Effective mass along ∇z from the ground state's density, in a body-centred tetragonal lattice with space group I4/mcm

In the infinite continuum, H = −∇² + (∇²√ρ)/√ρ has ground state √ρ, where

ρ = 1 + 0.5 C₁
C₁ = sin 2x sin y cos z − sin x sin 2y cos z

The coordinates are the phases of the reciprocal basis vectors, in which ∇² = ∂x² + ∂y² + 0.75∂z². For small k along ∇z the lowest band is φ|k|². Bound φ = m/m*, which is also a mean-field condensate's superfluid fraction at this density.

Bounds are rounded outwards (lower ones down, upper ones up). Percentages come from the printed numbers.

For periodic u, the state √ρ exp(iκ(z + u)) has energy κ²J, where J = ⟨ρ|∇(z + u)|²⟩ is a mean over the cell. The best u is exact to order κ², so φ = min J/0.75. Subdividing the cell proves 0.23 ≤ ρ ≤ 1.77, so φ ≥ 0.23. By Cauchy–Schwarz, any conserved current also gives a lower bound. A uniform one gives φ ≥ 1/⟨1/ρ⟩ ≥ 0.91, and straight streamlines (Leggett) the mean of each line's harmonic mean, φ ≥ 0.92. At fixed z, ρ averages to 1, so no u(z) improves on φ ≤ 1.

Any u has a residual r = ∇·ρ∇(z + u), and correcting it would lower J by exactly ⟨r (−∇·ρ∇)⁻¹ r⟩. Replacing ρ there by its extremes puts the minimum between J − R/0.23 and J − R/1.77, where R = ⟨r (−∇²)⁻¹ r⟩. These eight waves are needed, with −∇²f = tf:

wave | t | mean square
f₁ = sin 2x sin y sin z − sin x sin 2y sin z | 5.75 | 1/4
f₂ = sin 2z | 3 | 1/2
f₃ = cos x cos y sin 2z | 5 | 1/8
f₄ = cos 2x sin 2z + cos 2y sin 2z | 7 | 1/2
f₅ = cos 3x cos y sin 2z + cos x cos 3y sin 2z | 13 | 1/4
f₆ = cos 4x sin 2z + cos 4y sin 2z | 19 | 1/2
f₇ = cos 3x cos 3y sin 2z | 21 | 1/8
f₈ = cos 4x cos 2y sin 2z + cos 2x cos 4y sin 2z | 23 | 1/4

∇z·∇C₁ = −0.75 f₁. So u = 0 has r = −0.375 f₁ and R = 0.375²×(1/4)/5.75 ≈ 0.006114, giving 0.9645 ≤ φ ≤ 0.9954. Next vary u in f₁.

−∇·(C₁∇f₁) = (3/8) f₂ − (5/8) f₃ − (7/16) f₄ + (13/8) f₅ − (19/16) f₆ − (21/8) f₇ + (23/16) f₈

With coefficient c₁, J = 0.75 + 0.1875 c₁ + 1.4375 c₁². Near its minimum, u = −0.065 f₁ has J ≈ 0.74389 and
r = −0.00125 f₁ + 0.0121875 f₂ − 0.0203125 f₃ − 0.01421875 f₄ + 0.0528125 f₅ − 0.03859375 f₆ − 0.0853125 f₇ + 0.04671875 f₈.
Then R ≈ 0.000209 (its largest parts being 26% from f₅, 21% from f₇ and 19% from f₆), so 0.9906 ≤ φ ≤ 0.9917. The best u has the symmetry of ∇z·∇ρ, and all such waves up to a cutoff give:

symmetrized waves in u | J/0.75 ≤ | φ ≥ | φ ≤ | width/(1 − φ) | time
3 with t ≤ 5.75 | 0.99181 | 0.99076 | 0.99167 | 11% | 1 ms
7 with t ≤ 12 | 0.99178 | 0.99080 | 0.99166 | 10% | 0.8 ms
16 with t ≤ 21 | 0.99158 | 0.99136 | 0.99155 | 2.2% | 1 ms
37 with t ≤ 37 | 0.991526 | 0.991496 | 0.991522 | 0.31% | 5 ms
82 with t ≤ 64 | 0.9915178 | 0.9915154 | 0.9915175 | 0.025% | 2 ms
182 with t ≤ 109.75 | 0.99151707 | 0.99151692 | 0.99151705 | 0.0015% | 12 ms

So 1.00855552 ≤ m*/m ≤ 1.00855566. Second order in ρ − 1 gives 1 − 0.006114/0.75, which is provably too high, by about 3.9% of 1 − φ. Along ∇x, φ lies in [0.97101, 0.97102], so that direction is heavier.

Changing the modulation gives:

ρ | second order | certified φ
1 + 0.25 C₁ | 0.99796 | [0.99794, 0.99795]